The terms of spin 1/2 of h¹⁹ with Coulomb repulsion on a sphere: a test of Hund's first rule by pair counting

19 electrons occupy the 22 states of one l = 5 shell, without spin–orbit coupling. With n_λ the number of pairs of orbital angular momentum λ,
H = 100 n₀ + 24 n₁ + 26 n₂ + n₃ + 4 n₄ − 11 n₅ − 5 n₆ − 16 n₇ − 5 n₈ − 14 n₉ + 21 n₁₀,
scaled and rounded from Coulomb repulsion on a sphere's surface, less its monopole part. Bound E, the lowest of the 30 terms of spin 1/2, and compare it with the term that Hund's rules pick.

Bounds are rounded outwards (lower ones down, upper ones up), and the distance to Hund's term up. Gaps and percentages come from the printed numbers.

Hund's term ⁴Q occurs once and contains the determinant with m = 5, …, −5 up and m = 5, 4, 3, 2, 1, 0, −1, −2 down. That has n₀ = 8/11, n₁ = 72/11, n₂ = 40/11, n₃ = 168/11, n₄ = 72/11, n₅ = 24, n₆ = 104/11, n₇ ≈ 33.43, n₈ = 136/11, n₉ ≈ 43.75 and n₁₀ = 168/11, so, from the unrounded numbers, E(⁴Q) ≈ −833.96. Likewise m = 5, 4, 3, 2, 1, 0, −1, −2, −3, −4 up and m = 5, 4, 3, 2, 1, 0, −1, −2, −3 down is a ²T state with n₀ = 8/11, n₁ = 72/11, n₂ = 40/11, n₃ = 168/11, n₄ = 72/11, n₅ = 24, n₆ = 104/11, n₇ = 360/11, n₈ = 136/11, n₉ = 945/22 and n₁₀ = 369/22, so E ≤ −780.0.

Minimizing ⟨H⟩ over mean n_λ ≥ 0, under conditions that every state obeys, bounds E from below. Of the 171 pairs, spin 1/2 makes Y = n₁ + n₃ + n₅ + n₇ + n₉ = S(S + 1)/2 + 3·19·17/8 = 243/2 triplets. So E ≥ −2191.5, at n₆ = 99/2 and n₇ = 243/2. The squares of the charge and spin multipoles of rank k ≤ 10 can't be negative: G_k = 19 + 2 Σ R_k n_λ ≥ 0 and G′_k = 57 + 2 (Σ_(λ odd) − 3 Σ_(λ even)) R_k n_λ ≥ 0, with the 6j symbol R_k = 11(−1)^λ{5 5 λ; 5 5 k}. The three holes form pairs too. In a channel of w = 2λ + 1 (singlet) or 3(2λ + 1) (triplet) states, reordering the operators counts h_λ = n_λ + w(1 − 2·19/22) ≥ 0 of them, so n₀ ≥ 8/11, n₁ ≥ 72/11, n₂ ≥ 40/11, n₃ ≥ 168/11, n₄ ≥ 72/11, n₅ ≥ 24, n₆ ≥ 104/11, n₇ ≥ 360/11, n₈ ≥ 136/11, n₉ ≥ 456/11 and n₁₀ ≥ 168/11. With v particles unpaired (the seniority), the quasi-spin Casimir gives n₀ = (19 − v)(5 − v)/44. The levels divide into 1 with v = 1 and 29 with v = 3, so n₀ ≤ 18/11.

Each step imposes the violated condition that raises the bound most. Only the closest runners-up are named, and bounds come from the unrounded minima.
1. G₂ = 19 + (390 n₀ + 351 n₁ + 277 n₂ + 176 n₃ + 60 n₄ − 55 n₅ − 149 n₆ − 198 n₇ − 174 n₈ − 45 n₉ + 225 n₁₀)/195 is −142 there. Imposing G₂ ≥ 0 gives E ≥ −1555.0, at n₄ ≈ 43.72, n₆ ≈ 5.78 and n₉ = 243/2. In its place, n₁₀ ≥ 168/11 would give −1794.5, n₁ ≥ 72/11 would give −1929.7 and n₃ ≥ 168/11 would give −1931.9.
2. G₄ = 19 + (234 n₀ + 156 n₁ + 36 n₂ − 69 n₃ − 107 n₄ − 60 n₅ + 36 n₆ + 96 n₇ + 36 n₈ − 108 n₉ + 36 n₁₀)/117 is −131 there. Imposing G₄ ≥ 0 gives E ≥ −1055.9, at n₃ ≈ 63.84, n₆ = 99/2, n₇ ≈ 32.49 and n₉ ≈ 25.17. In its place, n₇ ≥ 360/11 would give −1310.6, G′₃ (which was −146) would give −1368.3 and G′₉ (which was −69) would give −1399.2.
3. G₆ = 19 + (13260 n₀ + 3978 n₁ − 5066 n₂ − 5032 n₃ + 2040 n₄ + 5015 n₅ − 1271 n₆ − 4878 n₇ + 4614 n₈ − 1665 n₉ + 225 n₁₀)/6630 is −69.2 there. Imposing G₆ ≥ 0 gives E ≥ −944.3, at n₁ ≈ 4.17, n₃ ≈ 48.68, n₅ ≈ 50.56, n₆ = 99/2 and n₇ ≈ 18.09. In its place, G′₉ (which was −42) would give −1003.6.
4. Imposing n₀ ≥ 8/11 gives E ≥ −901.8, at n₀ = 8/11, n₁ ≈ 3.10, n₃ ≈ 49.25, n₅ ≈ 50.46, n₆ ≈ 48.77 and n₇ ≈ 18.69. In its place, G₁₀ (which was −24) would give −907.8.
5. G₁₀ = 19 + (352716 n₀ − 293930 n₁ + 203490 n₂ − 116280 n₃ + 54264 n₄ − 20349 n₅ + 5985 n₆ − 1330 n₇ + 210 n₈ − 21 n₉ + n₁₀)/176358 is −21.5 there. Imposing G₁₀ ≥ 0 gives E ≥ −869.6, at n₀ = 8/11, n₁ ≈ 5.03, n₃ ≈ 30.32, n₄ ≈ 39.15, n₅ ≈ 35.34, n₆ ≈ 9.62 and n₇ ≈ 50.82. In its place, n₁₀ ≥ 168/11 would give −876.9.
6. Imposing n₂ ≥ 40/11 gives E ≥ −865.3, at n₀ = 8/11, n₁ ≈ 2.84, n₂ = 40/11, n₃ ≈ 34.49, n₄ ≈ 24.28, n₅ ≈ 43.73, n₆ ≈ 20.86 and n₇ ≈ 40.44. In its place, n₈ ≥ 136/11 would give −865.7.
7. Imposing n₁₀ ≥ 168/11 gives E ≥ −860.2, at n₀ = 8/11, n₂ = 40/11, n₃ ≈ 28.10, n₅ ≈ 45.49, n₆ = 657/22, n₇ ≈ 27.91, n₉ ≈ 20.00 and n₁₀ = 168/11. In its place, n₈ ≥ 136/11 would give −862.1.
8. Imposing n₄ ≥ 72/11 gives E ≥ −854.9, at n₀ = 8/11, n₂ = 40/11, n₃ ≈ 25.63, n₄ = 72/11, n₅ ≈ 43.65, n₆ = 513/22, n₇ ≈ 33.40, n₉ ≈ 18.82 and n₁₀ = 168/11. In its place, G′₇ (which was −31) would give −855.0.
9. Imposing n₈ ≥ 136/11 gives E ≥ −852.7, at n₀ = 8/11, n₂ = 40/11, n₃ ≈ 27.80, n₄ = 72/11, n₅ = 104/3, n₆ = 241/22, n₇ ≈ 35.10, n₈ = 136/11, n₉ ≈ 23.93 and n₁₀ = 168/11. In its place, G′₈ (which was −23) would give −853.2.
10. Imposing n₁ ≥ 72/11 gives E ≥ −851.9, at n₀ = 8/11, n₁ = 72/11, n₂ = 40/11, n₃ ≈ 13.70, n₄ = 72/11, n₅ = 812/39, n₆ = 241/22, n₇ ≈ 32.58, n₈ = 136/11, n₉ ≈ 47.85 and n₁₀ = 168/11. In its place, G₉ (which was −21) would give −852.1.
11. Imposing n₅ ≥ 24 gives E ≥ −846.0, at n₀ = 8/11, n₁ = 72/11, n₂ = 40/11, n₃ ≈ 13.37, n₄ = 72/11, n₅ = 24, n₆ = 241/22, n₇ ≈ 31.90, n₈ = 136/11, n₉ ≈ 45.68 and n₁₀ = 168/11. In its place, G₃ (which was −4.6) would give −846.4.
12. Imposing n₃ ≥ 168/11 gives E ≥ −822.9, at n₀ = 8/11, n₁ = 72/11, n₂ = 40/11, n₃ = 168/11, n₄ = 72/11, n₅ = 24, n₆ = 241/22, n₇ ≈ 34.65, n₈ = 136/11, n₉ ≈ 41.03 and n₁₀ = 168/11. In its place, G₅ (which was −2.4) would give −843.9.
13. Imposing n₉ ≥ 456/11 gives E ≥ −822.1, at n₀ = 8/11, n₁ = 72/11, n₂ = 40/11, n₃ = 168/11, n₄ = 72/11, n₅ = 24, n₆ = 241/22, n₇ = 753/22, n₈ = 136/11, n₉ = 456/11 and n₁₀ = 168/11.
Now all 32 hold. The linear program's multipliers give a certificate, in which no term after the first is negative in this sector. Using Σ n_λ = 171,
H = −18085/22 + 105 h₀ + 31 h₂ + 26 h₁₀ + 9 h₄ + 40 h₁ + 5 h₅ + 17 h₃ + 2 h₉ − 11 (Y − 243/2) ≥ −18085/22.

The best S = 1/2 vector in 43 determinants, with n_λ ≈ 0.73, 6.55, 3.64, 15.27, 6.55, 24.24, 9.72, 33.34, 13.59, 42.09, 15.28, gives E ≤ −819.2. Its excess of 2.9 over −822.1 comes from the certificate's terms (multiplier times value in the unrounded state), led by 2·0.640 for h₉ (44%), 5·0.243 for h₅ (42%) and 26·0.00982 for h₁₀ (9%). The other 5% is rounding. The linear program (10 ms) leaves a gap of 20% of 14.8, that vector's distance to ⁴Q. For O cubic in the fermion operators, O†O + OO† ≥ 0 has no three-body part. These T1 and T2 conditions (0.2 s) raise the bound to −821.8 (gap 18%).
So 12.1 ≤ E − E(⁴Q) ≤ 14.8, with the lower bound from the run with T1 and T2, whose own certificate isn't printed. The terms of spin 1/2 obey Hund's first rule, as is proved from step 12 on.

Lower and upper bounds on the lowest term of each spin, measured from ⁴Q:
S | how many | linear program | + T1, T2 | at most
3/2 | 13 | −4.5 | −3.1 | −1.1
1/2 | 30 | 11.8 | 12.1 | 14.8
The ground state has S = 3/2, and a change of spin costs at least 13.2.